The ground-state spin of Ni₆Cu₃ as a ring of 8 with one edge capped

Sites 1, 2, 4, 6, 8, 9 are Ni²⁺ (s = 1); sites 3, 5, 7 are Cu²⁺ (s = 1/2). H = Σ J Sᵢ·Sⱼ over 10 bonds (model values, cm⁻¹):
J = 20 on 2–3, 3–4, 4–5, 5–6, 6–7, 7–8
J = 10 on 1–2, 1–8
J = 4 on 1–9, 2–9
Without diagonalizing, which total spin from 1/2 to 15/2 has the least energy E(S)? M is the total Sᶻ.

Bounds are rounded outwards (lower ones down, upper ones up). Differences and the percentage come from the printed bounds.

Lieb–Mattis fails on the loop 1–2–9–1, with its 3 antiferromagnetic bonds. A best collinear state turns 2, 4, 6, 8 down and frustrates 1–9, for an energy −88 + 2×4 = −80 and |M| = 1/2. Others tie with it at |M| = 5/2.

S(A) sums the spins on the sites A, and a ⊗ b → c gives the sizes of two spins and of their sum. In a coupled state Sᵢ acts as gᵢS(A) (projection theorem), with g = 1 at first. Joining A to B adds the energy K times the product S(A)·S(B), where K = Σ J gᵢgⱼ over the bonds between them:
  Align S(1,7) to 3/2: g = 1/3 for s = 1/2 and 2/3 for s = 1.
  Align S(3,9) to 3/2: g = 1/3 for s = 1/2 and 2/3 for s = 1.
  Align S(4,6) to 2: g = 1/2.
  S(4,6) with S₅, 2 ⊗ 1/2 → 3/2: product (3.75 − 6 − 0.75)/2 = −1.5, K = 2×20×(1/2) = 20, energy −30; g scales by (6 − 1.5)/3.75 = 6/5 and −1/5.
  S₂ with S(4,5,6), 1 ⊗ 3/2 → 5/2: product (8.75 − 2 − 3.75)/2 = 1.5, K = 0, energy 0; g scales by (2 + 1.5)/8.75 = 2/5 and 3/5.
  S(2,4,5,6) with S(3,9), 5/2 ⊗ 3/2 → 1: product (2 − 8.75 − 3.75)/2 = −5.25, K = 20×(1/3)×(2/5) + 4×(2/5)×(2/3) + 20×(1/3)×(9/25) = 92/15, energy −32.2; g scales by (8.75 − 5.25)/2 = 7/4 and −3/4.
  S(2…6,9) with S₈, 1 ⊗ 1 → 2: product (6 − 2 − 2)/2 = 1, K = 0, energy 0; g scales by 1/2 and 1/2.
  S(1,7) with S(2…6,8,9), 3/2 ⊗ 2 → 1/2: product (0.75 − 3.75 − 6)/2 = −4.5, K = 10×(7/20)×(2/3) + 10×(1/2)×(2/3) + 4×(−1/4)×(2/3) + 20×(63/200)×(1/3) + 20×(1/3)×(1/2) = 313/30, energy −46.95.
So min E ≤ −30 − 32.2 − 46.95 = −109.15, with S = 1/2. A matrix-product state certifies E(1/2) ≤ −117.02. Any sector with a lower bound above that is out.

Split H − 43.5M into solvable pieces, whose minima add up to a lower bound. M′ is a piece's own M:
  5 S₁·S₂ − 10M′ is least at 1 ⊗ 1 → 1: 5×(−1) − 10×1 = −15
  10 S₁·S₈ − 20M′ is least at 1 ⊗ 1 → 1: 10×(−1) − 20×1 = −30
  14 S₂·S₃ − 20M′ is least at 1 ⊗ 1/2 → 1/2: 14×(−1) − 20×(1/2) = −24
  14 S₃·S₄ − 21M′ is least at 1/2 ⊗ 1 → 1/2: 14×(−1) − 21×(1/2) = −24.5
  13.5 S₄·S₅ − 20M′ is least at 1 ⊗ 1/2 → 1/2: 13.5×(−1) − 20×(1/2) = −23.5
  13 S₅·S₆ − 19.5M′ is least at 1/2 ⊗ 1 → 1/2: 13×(−1) − 19.5×(1/2) = −22.75
  12.5 S₆·S₇ − 18.5M′ is least at 1 ⊗ 1/2 → 1/2: 12.5×(−1) − 18.5×(1/2) = −21.75
  14 S₇·S₈ − 21M′ is least at 1/2 ⊗ 1 → 1/2: 14×(−1) − 21×(1/2) = −24.5
  S₂·S(1,3) − 1.5M′ is least at 1 ⊗ 3/2 → 1/2: −2.5 − 1.5×(1/2) = −3.25
  5 S₃·S(2,4) is least at 1/2 ⊗ 2 → 3/2: 5×(−1.5) = −7.5
  S₄·S(3,5) − M′ is least at 1 ⊗ 1 → 0: −2 − 1×0 = −2
  5.5 S₅·S(4,6) − 1.5M′ is least at 1/2 ⊗ 2 → 3/2: 5.5×(−1.5) − 1.5×(3/2) = −10.5
  1.5 S₆·S(5,7) − 1.5M′ is least at 1 ⊗ 1 → 0: 1.5×(−2) − 1.5×0 = −3
  6 S₇·S(6,8) − 2.5M′ is least at 1/2 ⊗ 2 → 3/2: 6×(−1.5) − 2.5×(3/2) = −12.75
  2 S(1,2,9)² − 12M′ is least at spin 2: 2×6 − 12×2 = −12
Bonds in several pieces get their full J: 5 + 4 + 1 = 10 on 1–2; 14 + 5 + 1 = 20 on 2–3, 3–4; 13.5 + 5.5 + 1 = 20 on 4–5; 13 + 5.5 + 1.5 = 20 on 5–6; 12.5 + 6 + 1.5 = 20 on 6–7; 14 + 6 = 20 on 7–8. The pieces' fields total 20 + 12 + 10 + 1.5 = 43.5 on 1, 2; 21 + 20 + 1.5 + 1 = 43.5 on 3, 4; 20 + 19.5 + 2×1.5 + 1 = 43.5 on 5; 19.5 + 18.5 + 2.5 + 2×1.5 = 43.5 on 6; 21 + 18.5 + 2.5 + 1.5 = 43.5 on 7; 21 + 20 + 2.5 = 43.5 on 8; 12 on 9. The field missing on single spins costs at most 31.5×1 = 31.5. Subtract the squares' s(s+1) terms, 12. The sum is −15 − 30 − 24 − 24.5 − 23.5 − 22.75 − 21.75 − 24.5 − 3.25 − 7.5 − 2 − 10.5 − 3 − 12.75 − 12 − 31.5 − 12 = −280.5, so at M = S, E(S) ≥ −280.5 + 43.5S. That reaches −117.02 at S ≈ 3.76, and excludes S ≥ 9/2.

A moment bound minimizes ⟨H⟩ requiring only ⟨O†O⟩ ≥ 0 for spin polynomials O of a given degree (at degree 3, scalars and vectors on connected sites), and that S² acts as S(S+1) in the moments used. Optimality adds two facts about a sector's lowest state: ⟨[H, Sᵢ·Sⱼ×Sₖ]⟩ = 0, and ⟨[O, [H, O]]⟩ ≥ 0 for O = Σ c Sᵢ·Sⱼ. Certified bounds on E(S) (costs are for S = 1/2), with a dash where one wasn't run:
S | multiplets | degree 1 (36 moments, <0.1 s) ≥ | degree 2 (597, 0.4 s) ≥ | + optimality (597, 1 s) ≥ | + degree 3 (1345, 2 s) ≥ | trial ≤
1/2 | 178 | −187.59 | −118.14 | −117.60 | −117.16 | −117.02
3/2 | 272 | −188.34 | −118.40 | −117.86 | −117.22 | −116.98
5/2 | 258 | −187.24 | −116.67 | – | – | −115.52
7/2 | 177 | −170.06 | −97.77 | – | – | –
The spins not listed are already excluded.

Degree 1 removes none; degree 2 removes S = 5/2 and 7/2; optimality removes none; degree 3 removes none. E(1/2) is enclosed to 0.14 cm⁻¹ (0.12% of 117.02). The bounds don't decide between S = 1/2 and 3/2. The trial energy for S = 3/2 is 0.04 cm⁻¹ above that for 1/2, and E(3/2) is enclosed to 0.24.

Uncertified ⟨Sᵢ·Sⱼ⟩ at S = 1/2 in the last relaxation (trial state in brackets): −1.29 (−1.29) on 1–2, −1.54 (−1.54) on 1–8, 0.84 (0.84) on 1–9, −0.68 (−0.68) on 2–3, −1.33 (−1.33) on 2–9, −0.77 (−0.77) on 3–4, −0.72 (−0.72) on 4–5, −0.73 (−0.73) on 5–6, −0.74 (−0.74) on 6–7, −0.70 (−0.70) on 7–8.